Two fermions and an impurity in a one-dimensional trap

Two identical fermions A of mass 1 and an atom B of mass 6 move on a continuous line, each in a harmonic trap with ħ = ω = 1. Pairs repel by gδ(x − x′), with g(AB) = 10. E is the lowest level of odd parity of the internal motion, without the centre of mass's ½.

Bounds are rounded outwards (lower ones down, upper ones up). Gaps come from the printed numbers.

In mass-scaled coordinates this is a plane oscillator, where a pair of reduced mass μ makes a δ line of strength γ = g√μ: 10√(6/7) = 9.2582 for AB. Each ordering fills a wedge of angle φ, with cos²φ = (1/2) × (6/7)/1² = 3/7 (49.107°) for AAB and cos²φ = (6/7) × (6/7)/6² = 1/49 (81.787°) for ABA. Free levels are 2, 4, 4, 6, 6, 6, 8, 8, …, and hard cores on all three pairs give 1 + 180°/81.787° in ABA, so 2 ≤ E ≤ 3.201.

In the free state with (0, 1) quanta along and across AA, √π V = 2 × 9.2582 × 4/7 ≈ 10.581, so first order estimates 2 + 10.581/√π = 7.970, beyond even the hard-core value.

Weinstein weakens each line by letting it act on only n Hermite modes. With G their free resolvent, each negative eigenvalue of 1/γ + G(ε) is a level lifted above ε. Take ε = 3.05 and the mode x exp(−x²/2), which leaves 1.55 for the motion across. On one line G = Γ(−0.525)/2Γ(−0.025) = 0.0437. Between lines whose directions differ by θ, √π G = Σⱼ C(2j, j) 4⁻ʲ cos²ʲ⁻¹θ (cos²θ − 2j sin²θ)/(2j + 2 − ε):
AB and the other AB, θ = 180° − 81.787°: −√(1/49) × [−1/1.05 − (95/98)/0.95 − (573/19208)/2.95 − 0.000762/4.95 − 1.82×10⁻⁵/6.95 + …], so the whole series gives G = 0.1598.
On the normalized difference of the AB modes, 1/γ + G = 0.1080 + 0.0437 − 0.1598 ≈ −0.0081. Of one free level under 3.05, none can stay, so E ≥ 3.05. At 3.1, 0.034 lifts zero of one, too few.

Rayleigh–Ritz with polynomials in each wedge's polar coordinates gives upper bounds. Gaps are relative to the shift from 2, about 1.07.
n | trial functions | lower | upper | gap | time
1 | hard cores | 3.05 | 3.21 | 15% | 40 ms
2 | 12 | 3.0652 | 3.0667 | 0.14% | 50 ms
4 | 40 | 3.06578 | 3.06590 | 0.011% | 50 ms
8 | 84 | 3.065864 | 3.065882 | 0.0017% | 60 ms
16 | 180 | 3.0658784 | 3.0658815 | 0.00029% | 0.10 s
32 | 288 | 3.06588085 | 3.06588141 | 5.2×10⁻⁵% | 0.17 s
So 3.06588085 ≤ E ≤ 3.06588141.

The same methods enclose the other low levels of this symmetry.
level | free | bounds (lower at n = 8) | all cores hard
second | 4 | [4.541520, 4.541523] | 1 + 180°/49.107° ≈ 4.665 in AAB
third | 4 | [5.036933, 5.036996] | 3 + 180°/81.787° ≈ 5.201 in ABA
fourth | 6 | [6.522083, 6.522097] | 3 + 180°/49.107° ≈ 6.665 in AAB
fifth | 6 | [7.01273, 7.01289] | 5 + 180°/81.787° ≈ 7.201 in ABA
sixth | 6 | [7.371416, 7.371417] | 1 + 540°/81.787° ≈ 7.603 in ABA

Scaling all couplings:
g(AB) | lower at n = 16 | upper
1 | 2.4381535 | 2.4381538
5 | 2.9424799 | 2.9424819
20 | 3.1325054 | 3.1325094
100 | 3.1871125 | 3.1871177